LiH₂⁴⁺ as an isosceles triangle with an apex of 40°: a lower bound from the local energy of a combination of Slater functions

An electron moves around these fixed nuclei, with positions (x, y, z) in bohr:
  1: charge 3 at (−0.026, 0, 0)
  2: charge 1 at (0.35, 0.137, 0)
  3: charge 1 at (0.35, −0.137, 0)
E is the ground-state energy. In atomic units, without the constant repulsion between the nuclei, H = −∇²/2 + V, where V is the sum over the nuclei of −(charge)/(distance from the nucleus). Write Δ for ∇².
A variational calculation with many Gaussians gives E ≈ −9.082 (computed). The task is to prove a lower bound without a basis set.

Terms that are alike share a coefficient, and are written as sums:
  Σ is over all the nuclei
  Σ_A is over nucleus 1
  Σ_K is over the pair (2, 3), 0.27 apart
  Σ_L is over the pairs (1, 2) and (1, 3), 0.40 apart
  Σ_T is over the triple (1, 2, 3)
Inside a sum, a, b and d are the electron's distances from the first, second and third nucleus. So |∇a| = 1 and Δa = 2/a, and c = ∇a·∇b is the cosine of the angle between the directions to the two nuclei. Also r² = x² + y² + z².

For a positive function P, which may have cusps but no kink across a surface, the local energy of φ = P is
  W = Hφ/φ = V − ΔP/(2P).
For any state ψ, integration by parts gives ⟨ψ|H − W|ψ⟩ = ∫|∇ψ − ψ∇φ/φ|²/2 ≥ 0, so E ≥ inf W (Barta's inequality). If P is a linear combination of fixed functions, W ≥ a given bound is one linear constraint on the coefficients for each point, so the best bound comes from linear programs, and needs no integrals. Only a few constraints are active. Adding a multiple of f to P changes W at the rate ((V − W)f − Δf/2)/P. The sum of these rates, weighted by the active constraints' Lagrange multipliers, is the rate at which the best bound starts to change, so it gives the coefficient's sign. The exception is an f that outgrows P far away, as a negative coefficient would then make P negative. Limits are for ε → 0⁺. Where W diverges, the constraint is that its leading coefficient is not negative, and the rates are those of that coefficient. The rates use the printed coefficients. Multipliers and optimized values are only computed. The multipliers add up to 1, apart from those where W diverges, and negligible ones are left out. “Proved” means that P > 0 and W ≥ the bound were verified for all configurations by interval arithmetic on boxes, with 1/r as a coordinate far away, and with each pole bounded through its coefficient. Proved bounds are rounded down, and the gaps and their percentages come from the bounds and E as printed.

Far away, W tends to −k²/2 if P falls off as exp(−kr), so the bound can only approach E if k ≤ √(−2E) ≈ 4.26. Start with equal orbitals on all the nuclei, P = Σ(exp(−3.9a)). At a nucleus, W has a pole with coefficient 3.9/P minus the charge. For one nucleus of each kind:
  nucleus 1: P ≈ 1.420, coefficient −0.254
  nucleus 2: P ≈ 1.553, coefficient 1.511
A negative pole leaves W unbounded below, so this gives no bound.

Each new term comes from a scan of simple ones, with exponents and constants sized from the variational calculation. Every candidate in turn is added, with all the coefficients roughly optimized, and is set aside if that fails or makes them very large. One of the rest is picked by how close its bound comes to the computed E, with a penalty for a long formula. The other candidates shown are sampled afterwards, favouring those that gain, but leaving out any that beat it or nearly tie. Pairs of the candidates shown are tried too, though some may be skipped. A pair is kept only if it looks clearly better than those tried that include the term picked and have no tiny coefficient. The search also tries dropping a term that it added earlier. These tries are reported only when they are adopted.

Round 1. About 80 candidates are tried for a term βf, including these:
  f = Σ_A(exp(−3.9a)), Δf = Σ_A((15.21 − 7.8/a) exp(−3.9a)).
  f = Σ_L((a + b)² exp(−1.95a − 1.95b)), Δf = Σ_L((4(a + b)/a − 3.9(a + b)²/a + 4(a + b)/b − 3.9(a + b)²/b + 4(1 + c) − 15.6(1 + c)(a + b) + 7.605(1 + c)(a + b)²) exp(−1.95a − 1.95b)). It outgrows P far away, so β ≥ 0.
  f = r² exp(−3.9√(0.1 + r²)), Δf = (6 + 15.21r⁴/(0.1 + r²) + 3.9r⁴/((0.1 + r²)√(0.1 + r²)) − 27.3r²/√(0.1 + r²)) exp(−3.9√(0.1 + r²)). It outgrows P far away, so β ≥ 0.
  f = Σ_L(exp(−0.78a − 3.12b)), Δf = Σ_L((−1.56/a − 6.24/b + 0.6084(17 + 8c)) exp(−0.78a − 3.12b)).
  f = Σ_K((a + b) exp(−1.95a − 1.95b)), Δf = Σ_K((2/a − 3.9(a + b)/a + 2/b − 3.9(a + b)/b − 7.8(1 + c) + 7.605(1 + c)(a + b)) exp(−1.95a − 1.95b)). It outgrows P far away, so β ≥ 0.
  f = Σ_L(exp(−3.12a − 0.78b)), Δf = Σ_L((−6.24/a − 1.56/b + 0.6084(17 + 8c)) exp(−3.12a − 0.78b)).
With all the coefficients optimized again:
  f | best β | bound
  Σ_A(exp(−3.9a)) | 2.7 | −12.8
  Σ_L((a + b)² exp(−1.95a − 1.95b)) | no bound
  r² exp(−3.9√(0.1 + r²)) | no bound
  Σ_L(exp(−0.78a − 3.12b)) | −0.46 | −16.3
  Σ_K((a + b) exp(−1.95a − 1.95b)) | no bound
  Σ_L(exp(−3.12a − 0.78b)) | 2.8 | −10.1
Keep Σ_L(exp(−3.12a − 0.78b)), so that P = Σ(exp(−3.9a)) + β Σ_L(exp(−3.12a − 0.78b)).
With β = 3, E ≥ −10.11 is proved, which leaves a gap of 1.0 to the computed E.
At the optimum, the active constraint is:
  (1) (0.24, 0, 0), 0.18 from nuclei 2 and 3: multiplier 1

Round 2. About 80 candidates are tried for a term γf, including these:
  f = Σ_L((b² − a²) exp(−10b)), Δf = Σ_L((20a²/b − 60b − 100a² + 40ac + 100b²) exp(−10b)).
  f = Σ_L((a + b)² exp(−1.95a − 1.95b)). It outgrows P far away, so γ ≥ 0.
  f = Σ_K(exp(−3.9b)/(1 + a) + exp(−3.9a)/(1 + b)), Δf = Σ_K((−7.8/(a(1 + b)) + 15.21/(1 + b) − 2/(b(1 + b)²) + 7.8c/(1 + b)² + 2/(1 + b)³) exp(−3.9a) + (−7.8/(b(1 + a)) + 15.21/(1 + a) − 2/(a(1 + a)²) + 7.8c/(1 + a)² + 2/(1 + a)³) exp(−3.9b)).
  f = Σ_L(exp(−1.95a − 1.95b)), Δf = Σ_L((−3.9/a − 3.9/b + 7.605(1 + c)) exp(−1.95a − 1.95b)).
  f = Σ_K((a − b) exp(−3.9a) + (b − a) exp(−3.9b)), Δf = Σ_K((2/a − 7.8(a − b)/a − 2/b + 7.8(c − 1) + 15.21(a − b)) exp(−3.9a) + (−2/a + 2/b − 7.8(b − a)/b + 7.8(c − 1) + 15.21(b − a)) exp(−3.9b)).
With all the coefficients optimized again:
  f | rate at (1) | best γ | bound
  Σ_L((b² − a²) exp(−10b)) | 0.67 | 0.94 | −9.67
  Σ_L((a + b)² exp(−1.95a − 1.95b)) | −1.6 | no gain (meaning under about 1% of what is left to gain)
  Σ_K(exp(−3.9b)/(1 + a) + exp(−3.9a)/(1 + b)) | 1.6 | 1.7 | −9.73
  Σ_L(exp(−1.95a − 1.95b)) | 1.0 | 0.18 | −9.96
  Σ_K((a − b) exp(−3.9a) + (b − a) exp(−3.9b)) | 1.3 | 0.56 | −9.63
Keep Σ_K((a − b) exp(−3.9a) + (b − a) exp(−3.9b)), so that P = Σ(exp(−3.9a)) + β Σ_L(exp(−3.12a − 0.78b)) + γ Σ_K((a − b) exp(−3.9a) + (b − a) exp(−3.9b)).
With γ = 0.56 and β = 3.3, E ≥ −9.64 is proved, which leaves a gap of 0.56.
At the optimum, the active constraints are:
  (1) (0.2, 0.22, 0), 0.17 from nucleus 2: multiplier 0.54
  (2) (0.22, 0, 0.17), 0.25 from nuclei 2 and 3: multiplier 0.46

Round 3. About 70 candidates are tried for a term δf, including these:
  f = Σ_A(a² exp(−10a)), Δf = Σ_A((6 − 60a + 100a²) exp(−10a)).
  f = Σ_A(exp(−3.9a)).
  f = Σ_L((b² − a²) exp(−6b)), Δf = Σ_L((12a²/b − 36b − 36a² + 24ac + 36b²) exp(−6b)).
  f = Σ_L(a² exp(−3.9b)), Δf = Σ_L((6 − 7.8a²/b + 15.21a² − 15.6ac) exp(−3.9b)). It outgrows P far away, so δ ≥ 0.
  f = Σ_K(exp(−1.95a − 1.95b)), Δf = Σ_K((−3.9/a − 3.9/b + 7.605(1 + c)) exp(−1.95a − 1.95b)).
With all the coefficients optimized again:
  f | rates at (1), (2) | weighted sum | best δ | bound
  Σ_A(a² exp(−10a)) | 0.0095, 0.012 | 0.011 | 1.1 | −9.62
  Σ_A(exp(−3.9a)) | −0.35, −0.28 | −0.32 | −0.13 | −9.60
  Σ_L((b² − a²) exp(−6b)) | 0.39, 0.45 | 0.42 | 0.42 | −9.49
  Σ_L(a² exp(−3.9b)) | −0.72, −0.73 | −0.72 | no gain
  Σ_K(exp(−1.95a − 1.95b)) | 0.15, 0.20 | 0.17 | 0.29 | −9.60
Keep Σ_L((b² − a²) exp(−6b)), so that P = Σ(exp(−3.9a)) + β Σ_L(exp(−3.12a − 0.78b)) + γ Σ_K((a − b) exp(−3.9a) + (b − a) exp(−3.9b)) + δ Σ_L((b² − a²) exp(−6b)).
With δ = 0.4, γ = 0.5 and β = 3.36, E ≥ −9.51 is proved, which leaves a gap of 0.43.
At the optimum, the active constraints are:
  (1) (0.23, 0, 0.19), 0.26 from nuclei 2 and 3: multiplier 0.5
  (2) (−0.11, 0, 0), 0.084 from nucleus 1: multiplier 0.38
  (3) (0.38, 0.27, 0), 0.14 from nucleus 2: multiplier 0.12

Round 4. So far k = 3.9. Try other values in P = Σ(exp(−ka)) + β Σ_L(exp(−0.8ka − 0.2kb)) + γ Σ_K((a − b) exp(−ka) + (b − a) exp(−kb)) + δ Σ_L((b² − a²) exp(−6b)), optimizing the coefficients for each:
  k = 3: set aside (meaning that the optimization failed, or made a coefficient far larger)
  k = 3.4: set aside
  k = 3.7: set aside
  k = 3.9: −9.49
  k = 4: −9.45
  k = 4.2: −9.66
Keep k = 4, so that P = Σ(exp(−4a)) + β Σ_L(exp(−3.2a − 0.8b)) + γ Σ_K((a − b) exp(−4a) + (b − a) exp(−4b)) + δ Σ_L((b² − a²) exp(−6b)).
With δ = 0.6, γ = 0.5 and β = 2.6, E ≥ −9.46 is proved, which leaves a gap of 0.38.
At the optimum, the active constraints are:
  (1) (0.18, 0, 0.26), 0.33 from nucleus 1: multiplier 0.83
  (2) (0.47, 0.28, 0), 0.19 from nucleus 2: multiplier 0.17

Round 5. About 70 candidates are tried for a term ηf, including these:
  f = Σ_L(ab exp(−3a − 3b)), Δf = Σ_L((2a/b + 2b/a − 6a(2 + c) − 6b(2 + c) + 2c + 18ab(1 + c)) exp(−3a − 3b)).
  f = Σ_L(ab exp(−5a − 5b)), Δf = Σ_L((2a/b + 2b/a − 10a(2 + c) − 10b(2 + c) + 2c + 50ab(1 + c)) exp(−5a − 5b)).
  f = Σ_K(ab exp(−5a − 5b)), Δf = Σ_K((2a/b + 2b/a − 10a(2 + c) − 10b(2 + c) + 2c + 50ab(1 + c)) exp(−5a − 5b)).
  f = Σ_L((b − a) exp(−4b)), Δf = Σ_L((−2/a + 2/b − 16 + 8a/b − 16a + 16b + 8c) exp(−4b)).
With all the coefficients optimized again:
  f | rates at (1), (2) | weighted sum | best η | bound
  Σ_L(ab exp(−3a − 3b)) | 0.049, 0.036 | 0.047 | 1.1 | −9.42
  Σ_L(ab exp(−5a − 5b)) | 0.037, 0.019 | 0.034 | 5.2 | −9.32
  Σ_K(ab exp(−5a − 5b)) | 0.015, 0.042 | 0.020 | 7.9 | −9.36
  Σ_L((b − a) exp(−4b)) | 0.69, −2.5 | 0.15 | 0.62 | −9.37
Keep Σ_L(ab exp(−5a − 5b)), so that P = Σ(exp(−4a)) + β Σ_L(exp(−3.2a − 0.8b)) + γ Σ_K((a − b) exp(−4a) + (b − a) exp(−4b)) + δ Σ_L((b² − a²) exp(−6b)) + η Σ_L(ab exp(−5a − 5b)).
With η = 5, δ = 0.6, γ = 0.4 and β = 2.9, E ≥ −9.33 is proved, which leaves a gap of 0.25.
At the optimum, the active constraints are:
  (1) (0.2, 0, 0.38), 0.43 from nuclei 2 and 3: multiplier 0.86
  (2) (0.47, 0.32, 0), 0.22 from nucleus 2: multiplier 0.14
  (3) (ε − 0.026, 0, 0), on nucleus 1: the coefficient of 1/ε in W, multiplier 0.67

Round 6. About 70 candidates are tried for a term ζf, including these:
  f = Σ_A(exp(−4a)/(0.3 + a)), Δf = Σ_A((−8/(a(0.3 + a)) + 16/(0.3 + a) − 2/(a(0.3 + a)²) + 8/(0.3 + a)² + 2/(0.3 + a)³) exp(−4a)).
  f = Σ_K(exp(−3a − 3b)), Δf = Σ_K((−6/a − 6/b + 18 + 18c) exp(−3a − 3b)).
  f = Σ_L(a exp(−4b)), Δf = Σ_L((2/a − 8a/b + 16a − 8c) exp(−4b)). It outgrows P far away, so ζ ≥ 0.
  f = Σ_T((a + b + d) exp(−1.4a − 1.4b − 1.4d)).
With all the coefficients optimized again:
  f | rates at (1), (2), (3) | weighted sum | best ζ | bound
  Σ_A(exp(−4a)/(0.3 + a)) | −0.77, −0.63, 2.6 | 0.99 | 0.013 | −9.313
  Σ_K(exp(−3a − 3b)) | −0.21, 0.0078, −0.048 | −0.21 | −0.40 | −9.250
  Σ_L(a exp(−4b)) | −0.070, 2.2, −0.072 | 0.20 | 0.15 | −9.305
  Σ_T((a + b + d) exp(−1.4a − 1.4b − 1.4d)) | 0.40, 0.62, −0.13 | 0.34 | 0.11 | −9.298
Keep Σ_K(exp(−3a − 3b)), so that P = Σ(exp(−4a)) + β Σ_L(exp(−3.2a − 0.8b)) + γ Σ_K((a − b) exp(−4a) + (b − a) exp(−4b)) + δ Σ_L((b² − a²) exp(−6b)) + η Σ_L(ab exp(−5a − 5b)) + ζ Σ_K(exp(−3a − 3b)).
With ζ = −0.4, η = 5, δ = 0.5, γ = 0.47 and β = 2.4, E ≥ −9.254 is proved, which leaves a gap of 0.17.

In all, P = Σ(exp(−4a)) + 2.4 Σ_L(exp(−3.2a − 0.8b)) + 0.47 Σ_K((a − b) exp(−4a) + (b − a) exp(−4b)) + 0.5 Σ_L((b² − a²) exp(−6b)) + 5 Σ_L(ab exp(−5a − 5b)) − 0.4 Σ_K(exp(−3a − 3b))
gives E ≥ −9.254. The gap is 1.9% of the binding energy, −E.